Counting the levels of the log-cosh potential

In the continuum in three dimensions, H = −∇² + V(r) (ħ = 1, mass ½), with V(r) = 0.5 ln(cosh(r)). For E = 5, 4 and 3, limit the number N(ℓ) of levels below E with angular momentum ℓ, and the total Σ(2ℓ + 1)N(ℓ).

Limits and their constants are rounded outwards to the digits shown (lower ones down, upper ones up), before being turned into whole counts. The tables' limits and the percentages come from the printed numbers.

In t = ln r, N(ℓ) counts the levels of −d²/dt² − q below −λ², where λ = ℓ + ½ and q = r²(E − V). At E = 5, q = 5r² − 0.5r² ln(cosh(r)), which peaks at r ≈ 7.1 and vanishes at 10.7. As q ≤ 90.57 ≤ 10.5², only ℓ ≤ 9 can count (Hardy). Each nodal interval needs its own share of ∫q₊^p dt, where q₊ = max(q, 0) (Bargmann for p = 1, otherwise Glaser–Martin–Grosse–Thirring):
∫q₊ dt ≈ 101.78, times 1/2, gives N ≤ 50.89/λ
∫q₊² dt ≈ 6227.5, times 3/16, gives N ≤ 1168/λ³
∫q₊⁴ dt ≈ 3.5272×10⁷, times 945/8192, gives N ≤ 4069000/λ⁷
∫√q₊ dt ≈ 16.437, times 2/π, gives N ≤ 10.47, as V is monotonic (Calogero–Cohn)
Solvable wells in t, with y ∝ r^b, give both limits. Morse's c + A(2y − y²) has ⌈(√A − √(λ² − c))/|b| − ½⌉ levels. A negative count means none. Interval arithmetic proves:
(a) Aimed at ℓ = 0, y = (r/7.1)² allows q ≥ 90(2y − y²), so N ≥ ⌈4.243 − λ/2⌉.
(b) Aimed at ℓ = 0, y = (r/7.1)^(3/2) allows q ≤ 92(2y − y²), so N ≤ ⌈5.895 − 2λ/3⌉.
The table has the three integral limits that depend on λ, which are to be rounded down, and the lettered ones, which are to be rounded up. Then come the range that all the limits prove, Calogero and Cohn's included, and the true N from a validated node count.
ℓ | p=1 | p=2 | p=4 | (a) | (b) | proved | N
0 | 101.8 | 9350 | 521000000 | 3.99 | 5.57 | 4–6 | 5
1 | 33.93 | 347 | 239000 | 3.49 | 4.90 | 4–5 | 4
2 | 20.4 | 74.8 | 6670 | 2.99 | 4.23 | 3–5 | 4
3 | 14.6 | 27.3 | 633 | 2.49 | 3.57 | 3–4 | 3
4 | 11.4 | 12.9 | 109 | 1.99 | 2.90 | 2–3 | 3
5 | 9.26 | 7.03 | 26.8 | 1.49 | 2.23 | 2–3 | 2
6 | 7.83 | 4.26 | 8.31 | 0.99 | 1.57 | 1–2 | 2
7 | 6.79 | 2.77 | 3.05 | 0.49 | 0.90 | 1 | 1
8 | 5.99 | 1.91 | 1.27 | −0.01 | 0.23 | 0–1 | 1
9 | 5.36 | 1.37 | 0.59 | −0.51 | −0.43 | 0 | 0
The total, 165, is bracketed by 4 + 12 + 15 + 21 + 18 + 22 + 13 + 15 = 120 and 6 + 15 + 25 + 28 + 27 + 33 + 26 + 15 + 17 = 192. For ℓ ≤ 9, Bargmann alone allows 957, and all the integrals 426. Numerically, as λ rises from ½, N drops at λ ≈ 1.44, 3.31, 5.12, 6.90 and 8.65. These have Σλ ≈ 25.42 and Σλ³ ≈ 1149, which are 50% and 98% of their Lieb–Thirring limits, 50.89 and 1168.

At E = 4, q = 4r² − 0.5r² ln(cosh(r)), which peaks at r ≈ 5.8 and vanishes at 8.69. As q ≤ 48.67 ≤ 7.5², only ℓ ≤ 6 can count. The integrals are about 54.633, 1797.0, 2939100 and 12.031, so N ≤ 27.32/λ, 337.0/λ³, 339100/λ⁷ and 7.66.
(a) Aimed at ℓ = 0, y = (r/5.8)² allows q ≥ 48(2y − y²), so N ≥ ⌈2.964 − λ/2⌉.
(b) Aimed at ℓ = 0, y = (r/5.8)^(3/2) allows q ≤ 50(2y − y²), so N ≤ ⌈4.215 − 2λ/3⌉.
ℓ | p=1 | p=2 | p=4 | (a) | (b) | proved | N
0 | 54.7 | 2700 | 43500000 | 2.71 | 3.89 | 3–4 | 4
1 | 18.3 | 99.9 | 19900 | 2.21 | 3.22 | 3–4 | 3
2 | 10.93 | 21.6 | 556 | 1.71 | 2.55 | 2–3 | 3
3 | 7.81 | 7.87 | 52.8 | 1.21 | 1.89 | 2 | 2
4 | 6.08 | 3.70 | 9.08 | 0.71 | 1.22 | 1–2 | 1
5 | 4.97 | 2.03 | 2.23 | 0.21 | 0.55 | 1 | 1
6 | 4.21 | 1.23 | 0.70 | −0.29 | −0.11 | 0 | 0
The total, 62, is bracketed by 3 + 9 + 10 + 14 + 9 + 11 = 56 and 4 + 12 + 15 + 14 + 18 + 11 = 74.

At E = 3, q = 3r² − 0.5r² ln(cosh(r)), which peaks at r ≈ 4.5 and vanishes at 6.69. As q ≤ 22.21 ≤ 5.5², only ℓ ≤ 4 can count. The integrals are about 24.874, 373.76, 127410 and 8.1031, so N ≤ 12.44/λ, 70.08/λ³, 14700/λ⁷ and 5.16.
(a) Aimed at ℓ = 0, y = (r/4.5)² allows q ≥ 22(2y − y²), so N ≥ ⌈1.845 − λ/2⌉.
(b) Aimed at ℓ = 0, y = (r/4.5)^(3/2) allows q ≤ 23(2y − y²), so N ≤ ⌈2.698 − 2λ/3⌉.
ℓ | p=1 | p=2 | p=4 | (a) | (b) | proved | N
0 | 24.9 | 561 | 1890000 | 1.59 | 2.37 | 2–3 | 2
1 | 8.30 | 20.8 | 861 | 1.09 | 1.70 | 2 | 2
2 | 4.98 | 4.49 | 24.1 | 0.59 | 1.04 | 1–2 | 1
3 | 3.56 | 1.64 | 2.29 | 0.09 | 0.37 | 1 | 1
4 | 2.77 | 0.77 | 0.40 | −0.41 | −0.30 | 0 | 0
The total, 20, is bracketed by 2 + 6 + 5 + 7 = 20 and 3 + 6 + 10 + 7 = 26.